Is the CCSD density matrix that of any state? MgNH with N–H at 2.1 Å, (6e, 7o)

The model geometry is Cs, with these bond lengths in Å: Mg–N 1.87; N–H 1.03. Angle: H–N–Mg 112°. From there N–H is set to 2.1 Å, the pieces moving rigidly. H is the Coulomb Hamiltonian of 6 electrons in the 7 natural orbitals of a ¹A′ CASSCF/cc-pVDZ solution, with 7 inner orbitals (6 a′, 1 a″) kept full. This finite model is defined by its integrals in double precision, and its lower bounds say nothing about the continuum.

Orbitals (Cs labels; main atomic weights; outer means beyond the valence shells):
1 (a″): N 2pπ
2 (a′): σ(Mg–N, N–H); N 2p 48%, Mg 3s 28%
3 (a′): σ(N–H); N 2p 47%, H 1s 32%
4 (a′): σ*(N–H); N 2p 50%, H 1s 28%
5 (a′): σ*(Mg–N, N–H); N 2p 48%, Mg 3s 24%
6 (a″): π*(Mg–N); Mg 3p 67%, N 2p 10%, non-valence 23%
7 (a′): partly outer

The determinant Φ with occupations |2220000⟩ lies at −254.2902 hartree. E is H's lowest singlet eigenvalue, in millihartree (mEh) from there, and −E will be called the correlation energy. Which positivity conditions do the CCSD moments break, and does that take the CCSD energy below E?

Energy bounds are rounded outwards (lower ones down, upper ones up), and the Hartree–Fock, MP2, CCSD and CCSD(T) energies towards E. The bounds' gaps, and the percentages that follow, come from the printed numbers.

⟨H⟩ is linear in the one- and two-electron density matrices (the moments), so its minimum under conditions that every state obeys is a lower bound, here certified in interval arithmetic. The minimizing moments are called the optimum. With annihilators a, occupations n = a†a and their total N, ⟨B†B⟩ ≥ 0 for any linear combination B of monomials aa (D), a†a† (Q) or a†a (G). For aaa (T1) or a†aa (T2), the three-electron terms cancel in ⟨B†B + BB†⟩ ≥ 0. The moments are spin-invariant, and obey the sum rules ⟨X(N − 6)⟩ = ⟨XS_z⟩ = 0 for X = 1 or a†a.

Full CI (260 ¹A′ functions) gives a state Ψ with the leading weights |2220000⟩ 0.633, |2111100⟩ 0.120, |2202000⟩ 0.101, |2020200⟩ 0.061, |2002200⟩ 0.028, |1120110⟩ 0.0080. Another singlet lies only about 33 mEh higher, so an optimum may resemble a mixture of states more than Ψ. Ψ proves E ≤ −221.869 and is numerically exact, so a lower bound's gap to that is its own slack. MP2, CCSD (iterated from the CISD amplitudes) and CCSD(T) are floating-point values for the same H, on the restricted Hartree–Fock solution that Φ relaxes to. Its HOMO–LUMO gap is 0.26 hartree. In mEh from Φ, it lies at −12.255, MP2 at −167.200, CCSD at −214.872 and CCSD(T) at −230.048.

The CCSD moments are symmetrized matrix elements between its left (Λ) and right states. They obey the sum rules and give its energy, but since the two states differ, squares need not be positive. Like the optima, they are uncertified. In this selection, n with no arrow counts both spins, and S is an orbital's spin.
rounded mean of | Ψ | CCSD | DQG+T1+T2 | DQG
n₁ | 1.948 | 1.955 | 1.939 | 1.843
n₂ | 1.658 | 1.625 | 1.658 | 1.666
n₃ | 1.574 | 1.571 | 1.575 | 1.584
n₄ | 0.420 | 0.437 | 0.422 | 0.477
n₅ | 0.342 | 0.362 | 0.343 | 0.354
n₆ | 0.050 | 0.044 | 0.052 | 0.060
n₇ | 0.009 | 0.005 | 0.010 | 0.015
a†₄↑a†₄↓a₃↓a₃↑ | −0.302 | −0.315 | −0.301 | −0.293
a†₅↑a†₅↓a₂↓a₂↑ | −0.258 | −0.282 | −0.257 | −0.267
a†₆↑a†₆↓a₁↓a₁↑ | −0.106 | −0.103 | −0.107 | −0.111
S₄·S₅ | −0.090 | −0.111 | −0.090 | −0.086
S₂·S₃ | −0.088 | −0.109 | −0.088 | −0.085

An eigenvalue is the least value of a condition's mean square over B with coefficients of norm 1. For the CCSD moments:
condition | eigenvalue | its operator B
D | −0.028 | 0.70 a₅↓a₅↑ − 0.59 a₄↓a₄↑ − 0.23 a₃↓a₃↑ + 0.23 a₂↓a₂↑ + 0.11 a₅↓a₂↑ + …
Q | −0.027 | 0.68 a†₃↑a†₃↓ − 0.60 a†₂↑a†₂↓ + 0.26 a†₄↑a†₄↓ − 0.20 a†₅↑a†₅↓ − 0.13 a†₃↑a†₄↓ + …
G | −0.038 | 0.49 a†₃↑a₅↑ + 0.49 a†₃↓a₅↓ + 0.44 a†₂↑a₄↑ + 0.44 a†₂↓a₄↓ − 0.17 a†₄↑a₂↑ + …
T1 | −0.027 | 0.68 a₇↑a₃↓a₃↑ − 0.58 a₇↑a₂↓a₂↑ + 0.27 a₇↑a₄↓a₄↑ − 0.19 a₇↑a₅↓a₅↑ − 0.14 a₇↑a₄↓a₃↑ + …
T2 | −0.040 | 0.38 a†₃↓a₄↓a₄↑ − 0.37 n₄↓a₃↑ − 0.36 n₄↑a₃↑ − 0.27 n₅↑a₃↑ + 0.26 a†₅↓a₄↓a₂↑ + …

CCSD violates D, for example on orbitals 2 [σ(Mg–N, N–H)] and 5 [σ*(Mg–N, N–H)]. Take B₁ = a₂↓a₂↑ and B₂ = a₅↓a₅↑.
rounded mean of | Ψ | CCSD
B₁†B₁ = n₂↑n₂↓ | 0.761 | 0.726
B₂†B₂ = n₅↑n₅↓ | 0.101 | 0.093
B₁†B₂ = a†₂↑a†₂↓a₅↓a₅↑ | −0.258 | −0.282
In the last column the cross term's size exceeds the Cauchy–Schwarz limit √(0.726×0.093) = 0.260. For B = B₁ + 3B₂, ⟨B†B⟩ = 0.726 + 9×0.093 − 6×0.282 = −0.129, against 0.122 in Ψ.

CCSD violates Q, for example on orbitals 3 [σ(N–H)] and 4 [σ*(N–H)]. Take B₁ = a†₄↑a†₄↓ and B₂ = a†₃↑a†₃↓.
rounded mean of | Ψ | CCSD
B₁†B₁ = (1−n₄↑)(1−n₄↓) = 1 − n₄↑ − n₄↓ + n₄↑n₄↓ | 0.722 | 0.695
B₂†B₂ = (1−n₃↑)(1−n₃↓) = 1 − n₃↑ − n₃↓ + n₃↑n₃↓ | 0.145 | 0.128
B₁†B₂ = a₄↓a₄↑a†₃↑a†₃↓ = a†₃↑a†₃↓a₄↓a₄↑ | −0.302 | −0.315
In the last column the cross term's size exceeds the Cauchy–Schwarz limit √(0.695×0.128) = 0.298. For B = B₁ + 2B₂, ⟨B†B⟩ = 0.695 + 4×0.128 − 4×0.315 = −0.053, against 0.094 in Ψ.

CCSD violates G, for example on orbitals 2 [σ(Mg–N, N–H)], 3 [σ(N–H)], 4 [σ*(N–H)] and 5 [σ*(Mg–N, N–H)]. Take B₁ = a†₄↓a₂↓ and B₂ = a†₃↑a₅↑.
rounded mean of | Ψ | CCSD
B₁†B₁ = n₂↓(1−n₄↓) = n₂↓ − n₂↓n₄↓ | 0.697 | 0.658
B₂†B₂ = (1−n₃↑)n₅↑ = n₅↑ − n₃↑n₅↑ | 0.079 | 0.058
B₁†B₂ = a†₂↓a₄↓a†₃↑a₅↑ = a†₂↓a†₃↑a₅↑a₄↓ | 0.186 | 0.208
In the last column the cross term's size exceeds the Cauchy–Schwarz limit √(0.658×0.058) = 0.195. For B = B₁ − 3B₂, ⟨B†B⟩ = 0.658 + 9×0.058 − 6×0.208 = −0.068, against 0.292 in Ψ.

CCSD violates T1, for example on orbitals 3 [σ(N–H)], 4 [σ*(N–H)] and 7 [partly outer]. Take B₁ = a₇↑a₄↓a₄↑ and B₂ = a₇↑a₃↓a₃↑ (braces are anticommutators).
rounded mean of | Ψ | CCSD
{B₁†, B₁} = n₄↑n₄↓n₇↑ + (1−n₄↑)(1−n₄↓)(1−n₇↑) = 1 − n₄↑ − n₄↓ − n₇↑ + n₄↑n₄↓ + n₄↑n₇↑ + n₄↓n₇↑ | 0.719 | 0.692
{B₂†, B₂} = n₃↑n₃↓n₇↑ + (1−n₃↑)(1−n₃↓)(1−n₇↑) | 0.144 | 0.128
{B₁†, B₂} = [n₇↑ + (1−n₇↑)]a†₄↑a†₄↓a₃↓a₃↑ = a†₄↑a†₄↓a₃↓a₃↑ | −0.302 | −0.315
In the last column the cross term's size exceeds the Cauchy–Schwarz limit √(0.692×0.128) = 0.298. For B = B₁ + 2B₂, ⟨B†B + BB†⟩ = 0.692 + 4×0.128 − 4×0.315 = −0.056, against 0.087 in Ψ.

CCSD violates T2, for example on orbitals 2 [σ(Mg–N, N–H)], 5 [σ*(Mg–N, N–H)] and 7 [partly outer]. Take B₁ = a†₇↓a₂↓a₂↑ and B₂ = a†₇↓a₅↓a₅↑.
rounded mean of | Ψ | CCSD
{B₁†, B₁} = n₂↑n₂↓(1−n₇↓) + (1−n₂↑)(1−n₂↓)n₇↓ = n₇↓ + n₂↑n₂↓ − n₂↑n₇↓ − n₂↓n₇↓ | 0.759 | 0.724
{B₂†, B₂} = n₅↑n₅↓(1−n₇↓) + (1−n₅↑)(1−n₅↓)n₇↓ | 0.103 | 0.095
{B₁†, B₂} = [(1−n₇↓) + n₇↓]a†₂↑a†₂↓a₅↓a₅↑ = a†₂↑a†₂↓a₅↓a₅↑ | −0.258 | −0.282
In the last column the cross term's size exceeds the Cauchy–Schwarz limit √(0.724×0.095) = 0.262. For B = B₁ + 3B₂, ⟨B†B + BB†⟩ = 0.724 + 9×0.095 − 6×0.282 = −0.113, against 0.138 in Ψ.

The lower bounds L are:
conditions | L | gap over −E | seconds
DQ | −1014.819 | 357% | 0.1
DQG | −239.297 | 7.9% | 0.1
DQG+T1 | −232.498 | 4.8% | 0.3
DQG+T1+T2 | −223.421 | 0.70% | 1.8
Each comes with an identity ⟨H⟩ − L = a sum of squares, which holds for any moments that obey the sum rules. Split by condition, the certificates found give, in mEh:
certificate | moments | D | Q | G | T1 | T2 | rounding | ⟨H⟩ − L
DQ | Ψ | 509.584 | 283.365 | – | – | – | 0.001 | 792.950
DQ | CCSD | 507.131 | 292.817 | – | – | – | −0.001 | 799.947
DQG | Ψ | 4.172 | 1.577 | 11.678 | – | – | 0.001 | 17.428
DQG | CCSD | 3.796 | 0.239 | 20.391 | – | – | −0.001 | 24.425
DQG+T1 | Ψ | 3.708 | 0.000 | 4.819 | 2.101 | – | 0.001 | 10.629
DQG+T1 | CCSD | 2.961 | 0.000 | 13.934 | 0.732 | – | −0.001 | 17.626
DQG+T1+T2 | Ψ | 0.095 | 0.049 | 0.262 | 0.153 | 0.992 | 0.001 | 1.552
DQG+T1+T2 | CCSD | −0.163 | 0.004 | 2.561 | 0.101 | 6.047 | −0.001 | 8.549

CCSD is at least 6.997 mEh above E (about 3.2% of −E), although no state has its moments. Only DQG+T1+T2 shows that CCSD(T) is below E, and puts it at least 6.627 mEh below (about 3.0% of −E). MP2 is at least 54.669 mEh above E (about 25% of −E).